A one-dimensional cluster A₂B₂ with contact forces

The real line holds two bosons A of mass 4 and two bosons B of mass 1. H = Σpᵢ²/2mᵢ + Σgᵢⱼδ(xᵢ − xⱼ) over six pairs (ħ = 1), where g(AA) = −4, g(AB) = −1 and g(BB) = 1. Is A₂B₂ stable, and where is the bottom E of its spectrum?

Decimal bounds, including those on the margin of stability, are rounded outwards (lower ones down, upper ones up). Percentages come from the printed bounds.

A pair of reduced mass μ has the cusp exp(−κ|x|), with κ = −μg: κ(AA) = 4 × 2 = 8, κ(AB) = 1 × 4/5 = 4/5 and κ(BB) = −1 × 1/2 = −1/2. So A₂ is bound at −½ × 8 × 4 = −16 and AB is bound at −½ × 4/5 × 1 = −2/5.

Hall–Post: the internal kinetic energy is the sum of the pairs' relative ones with weights (mᵢ + mⱼ)/10, and each weight divides that pair's energy. Dropping the BB repulsion leaves E ≥ −16/(4/5) − 4 × (2/5)/(1/2) = −116/5 = −23.2000.

Barta: E is at least the least Hψ/ψ of any positive ψ. The product ψ of the six cusps cancels every δ, and decays in each gap at the rate a = Σκ of the pairs spanning it. With vᵢ = −∂ᵢ ln ψ/mᵢ, the four orderings up to reflection have
ordering | a | v | Hψ/ψ = −Σ½mv² | probability
AABB | 48/5, 16/5, 11/10 | −12/5, 8/5, 21/10, 11/10 | −288/25 − 128/25 − 441/200 − 121/200 = −389/20 | 0.3441
ABAB | 48/5, 91/10, 11/10 | −12/5, 1/2, 2, 11/10 | −288/25 − 1/8 − 8 − 121/200 = −81/4 | 0.1210
ABBA | 48/5, 91/10, 48/5 | −12/5, 1/2, −1/2, 12/5 | −288/25 − 1/8 − 1/8 − 288/25 = −2329/100 | 0.0069
BAAB | 11/10, 91/10, 11/10 | −11/10, −2, 2, 11/10 | −121/200 − 8 − 8 − 121/200 = −1721/100 | 0.5280
The least value, in ABBA, proves E ≥ −2329/100 = −23.2900. The probabilities go as 1/Πa, halved for ABBA and BAAB with no separate mirror image, and averaging with their unrounded values gives E ≤ −18.3907.

The v need not be a gradient. Squaring ∂ᵢ + mᵢvᵢ proves E ≥ −max Σ½mv² whenever the separation speeds of two neighbours, before and after their exchange, add up to at least −2g: 8 for AA, 2 for AB and −2 for BB. The optimum rounds to this, with v reversed and negated in mirror images.
ordering | v | Σ½mv²
AABB | −2.34, 1.66, 1.86, 0.86 | 18.562
ABAB | −2.28, 0.12, 1.92, 1.28 | 18.596
ABBA | −2.14, 0.5, −0.5, 2.14 | 18.5684
BAAB | −1.6, −2, 2, 1.6 | 18.56
In AABB, for instance, AA has 2 × 4 = 8, AB has 0.2 + 1.8 = 2 with ABAB and BB has 2 × (−1) = −2. Hence E ≥ −18.596.

For an upper bound, let the rate in a gap depend freely on the two groups that it separates: a = 9.5 for A–AB₂, 1.3 for B–A₂B, 3.1 for A₂–B₂ and 9.3 for AB–AB.
ordering | probability, rounded to sum to 1 | v | Σ½mv² | contacts Σga
AABB | 0.3885 | −2.375, 1.6, 1.8, 1.3 | 18.87 | −38 − 3.1 + 1.3 = −39.8
ABAB | 0.1295 | −2.375, 0.2, 2, 1.3 | 20.15 | −9.5 − 9.3 − 1.3 = −20.1
ABBA | 0.0089 | −2.375, 0.2, −0.2, 2.375 | 22.60 | −9.5 + 9.3 − 9.5 = −9.7
BAAB | 0.4731 | −1.3, −2, 2, 1.3 | 17.69 | −1.3 − 37.2 − 1.3 = −39.8
The unrounded entries give E ≤ −18.4736, and sums of 3, 8 and 24 such functions, with identical particles told apart and then symmetrized, give −18.4890, −18.5035 and −18.5068 (1.2 s).

Against E ≤ −18.5068, relative gaps are 25% for Hall–Post, 26% for Barta and 0.32% for the unrounded v, whose bound is −18.5660 (10 ms). Dropping the BB repulsion lowers that to −19.226. Uncertified, the optimum's multipliers (and the trial state) give probability 0.394 (0.440) to BAAB, 0.457 (0.415) to AABB and 0.139 (0.135) to ABAB, the trial state's three likeliest orderings, while ⟨δ⟩ is 8.06 (8.06) for AA, 1.34 (1.34) for AB and 0.48 (0.57) for BB.

The same bound on the fragments gives thresholds of at least −17.6077 for B + A₂B, −16 for A₂ + B₂, −4/5 for AB + AB and at least −0.6004 for A + AB₂. So A₂B₂ is stable, by at least 0.8991, or about 4.9% of |E|.